How low can the lattice energy of rigid-ion SrBeO₂ be, over all crystal structures?

Ions are modelled as classical hard spheres with central point charges: Sr²⁺ of radius 1.2 Å, Be²⁺ of radius 0.35 Å and O²⁻ of radius 1.4 Å. Two ions that don't overlap have the energy Z_i Z_j/r, with r in Å, so the unit is e²/(4πε₀ Å), about 14.4 eV. The radii only define a model, which needn't reproduce a real compound. Bound E₀, the infimum of the Ewald energy per formula unit over all periodic arrangements with the composition SrBeO₂, at any density and with any cell.

Bounds are rounded outwards (lower ones down, upper ones up), and the separate crystals' energies up. Gaps come from the printed bounds, as does the final percentage saved, which is rounded up.

Onsager spreads each charge over its ion's surface. By Newton's theorem no pair energy changes, and the total with the self-energies Z²/(2R) is a nonnegative field energy. So E₀ ≥ −(4/1.2 + 4/0.35 + 8/1.4)/2 ≈ −(3.3333 + 11.4286 + 5.7143)/2 ≥ −10.24. Shells of like sign may overlap, since that only lowers their repulsion. So the cations' shells can grow by δ if the anions' shrink by δ. The best δ solves 4/(1.2 + δ)² + 4/(0.35 + δ)² = 8/(1.4 − δ)², and δ = 0.42 gives E₀ ≥ −(4/1.62 + 4/0.77 + 8/0.98)/2 ≈ −(2.4691 + 5.1948 + 8.1633)/2 ≥ −7.92.

The contact distances are Sr–Sr 2.4, Sr–Be 1.55, Sr–O 2.6, Be–Be 0.7, Be–O 1.75, O–O 2.8, and the radius ratios are 0.86 and 0.25. Each structure type (or its antitype) below has its free parameters tuned within a range and is shrunk until ions touch. Only the nearest shells are listed.
type | O around Sr | O around Be | touching, to 0.5% | volume (Å³) | E, at most
γ-LiFeO₂ (c/a = 1.8) | 4 at 2.60, 2 at 2.76 | 2 at 1.84, 4 at 2.60 | Sr–O | 60.3 | −5.818
α-NaFeO₂ (c/a = 5.81) | 6 at 2.60, 6 at 4.04 | 6 at 2.10, 6 at 3.73 | Sr–O | 49.5 | −5.793
chalcopyrite (c/a = 1.5) | 4 at 2.60, 4 at 3.65 | 4 at 2.04, 4 at 4.00 | Sr–O | 70.2 | −5.749
The first is I4₁/amd (origin choice 1) with a = 5.118 and c/a = 1.8, Sr at (0, 0, 0), Be at (0, 0, 1/2), O at (0, 0, 0.3). Separate crystals, SrO (CsCl type, −2.7118) + BeO (wurtzite type, −3.7539), give −6.465, which is lower.
The γ-LiFeO₂ type lies 2.102 above the better smearing bound. No shells overlap in it, so all of that is field energy.

More generally, replace each pair energy by a smooth h_ij(r) that is no larger beyond contact. If the matrix of Fourier transforms ĥ_ij(k) is positive semidefinite, the sum of h over all pairs and self-pairs is a sum of squares over k, so E₀ ≥ −[h_SrSr(0) + h_BeBe(0) + 2h_OO(0)]/2. A semidefinite program takes h_ij as a Gaussian-smoothed pair energy plus a polynomial in r² times a Gaussian, and interval arithmetic verifies it. Its dual is the relaxed optimum, a set of neighbour shells (uncertified, and counted only above 0.02 neighbours) that no crystal need have. Gaps are relative to the best lattice energy found.
method | O touching Sr | O touching Be | h_SrSr(0), h_BeBe(0), h_OO(0) | lower bound | gap | seconds (per Gaussian width)
ionic radii | – | – | 3.333, 11.429, 2.857 | −10.24 | 58% | –
shifted radii | – | – | 2.469, 5.195, 4.082 | −7.92 | 23% | –
degree 3 | 5.41 | 7.64 | 2.2124, 4.1184, 3.9533 | −7.119 | 10% | 0.4
degree 7 | 5.06 | 6.81 | 2.0924, 3.8377, 3.9415 | −6.907 | 6.8% | 0.7
degree 15 | 4.92 | 6.82 | 2.081, 3.805, 3.952 | −6.895 | 6.7% | 1.7
degree 23 | 4.92 | 6.81 | 2.0810, 3.8054, 3.9512 | −6.895 | 6.7% | 3.0
So −6.895 ≤ E₀ ≤ −6.465.

nearest shells | relaxed optimum | γ-LiFeO₂ type
Sr around Sr | 3.46 at 4.08, 4.86 at 5.12 | 4 at 3.44, 4 at 5.12
Be around Sr | 4.96 at 3.18, 0.075 at 4.18 | 4 at 3.44, 4 at 3.62
O around Sr | 4.92 at 2.60, 5.66 at 4.15 | 4 at 2.60, 2 at 2.76
Be around Be | 8.41 at 2.32, 6.05 at 3.14 | 4 at 3.44, 4 at 5.12
O around Be | 6.81 at 1.75, 13.3 at 3.17 | 2 at 1.84, 4 at 2.60
O around O | 12.4 at 2.80, 15.8 at 4.49 | 2 at 2.91, 4 at 3.44
Without the hard cores between like charges, the bound falls to −7.093, and the optimum has O–O pairs at 2.52.

So forming SrBeO₂ from the separate crystals above can save at most 6.7% of their lattice energy.